Inner projections for two anyons with statistics parameter 3/4 in a trap, with inverse-quartic repulsion

Two anyons in a plane gain the phase exp(iπα), α = 3/4, on exchange, and their wavefunction vanishes at contact. They have H = ½(p₁² + p₂² + r₁² + r₂²) + V in oscillator units, with V = 50/r⁴ at distance r. E is the lowest level with relative angular momentum α and an unexcited centre of mass.

Bounds are rounded outwards (lower ones down, upper ones up). Gaps come from the printed numbers.

Write the state as f(r) times the free r^(3/4) exp(−r²/4). On f, H = 11/4 + K + V, and means ⟨…⟩ have the weight r^(5/2) exp(−r²/2). Here Krᵏ = k rᵏ − k(k + 3/2) rᵏ⁻², so Kr = −(5/2)/r + r and Kr² = −7 + 2r². Its levels are 0, 2, 4, 6, … ⟨Krᵏ⟩ = 0 and ⟨r⟩ = μ = √2 Γ(9/4)/Γ(7/4) ≈ 1.743416 give ⟨r⁻¹⟩ = (2/5)μ, ⟨r²⟩ = 7/2, ⟨r³⟩ = (9/2)μ, ⟨r⁴⟩ = 77/4, ⟨r⁵⟩ = (117/4)μ, ⟨r⁶⟩ = 1155/8, ⟨r⁷⟩ = (1989/8)μ and ⟨r⁸⟩ = 21945/16.

Schwarz's inequality gives V ≥ |g⟩⟨g|/⟨g²/V⟩ for any g. Choosing g = (K − ε)f makes this weaker repulsion solvable: it lifts as many of K's levels above ε as the quadratic form G = ⟨fg⟩ + ⟨g²/V⟩ has negative directions. Try f = 1, with Kf = 0 and 1/V = r⁴/50:
⟨r⁴f²⟩ = ⟨r⁴⟩ = 77/4.
So G = (77/200)ε² − ε, negative from 0 to 2.597. K's next level is 2, so this proves only E − 11/4 ≥ 2.

At ε = 2.281, two levels must be lifted:
f = 1 − 0.234r − 0.0512r²
g = 0.585/r − 1.9226 + 0.299754r + 0.0143872r²
⟨fg⟩ ≈ −0.4084
⟨g²/V⟩ ≈ 0.2509;
f = 1 − 2.53r + 1.33r²
g = 6.325/r − 11.591 + 3.24093r − 0.37373r²
⟨fg⟩ ≈ ⟨6.325/r − 27.59325 + 40.97841r − 23.98931r² + 5.255974r³ − 0.4970609r⁴⟩ ≈ −4.0359
⟨g²/V⟩ ≈ ⟨0.8001125r² − 2.932523r³ + 3.506981r⁴ − 1.597178r⁵ + 0.3833487r⁶ − 0.04844931r⁷ + 0.002793482r⁸⟩ ≈ 4.0318.
G ≈ [[−0.1575, 0.00323], [0.00323, −0.0041]] is negative definite, so E − 11/4 ≥ 2.281. Bazley's projection on 1, 2, 4, 8 and 16 of K's eigenfunctions gives 2.000, 2.163, 2.279, 2.30790 and 2.30851.

Building f from the first n of 1, r, r², …, with Rayleigh–Ritz in r, r², r³, …, encloses E − 11/4. Gaps are relative to V's shift of this level, about 2.31.
n | lower | upper | gap | time
2 | 1.99 | 2.72 | 32% | 9 ms
3 | 2.281 | 2.321 | 1.7% | 10 ms
4 | 2.298 | 2.314 | 0.69% | 20 ms
6 | 2.3081 | 2.3095 | 0.061% | 20 ms
8 | 2.30844 | 2.30877 | 0.014% | 30 ms
12 | 2.3086236 | 2.3086329 | 0.00040% | 60 ms
16 | 2.30862862 | 2.30862939 | 3.3×10⁻⁵% | 0.11 s
24 | 2.3086289705 | 2.3086289786 | 3.5×10⁻⁷% | 0.22 s
So 5.0586289705 ≤ E ≤ 5.0586289786.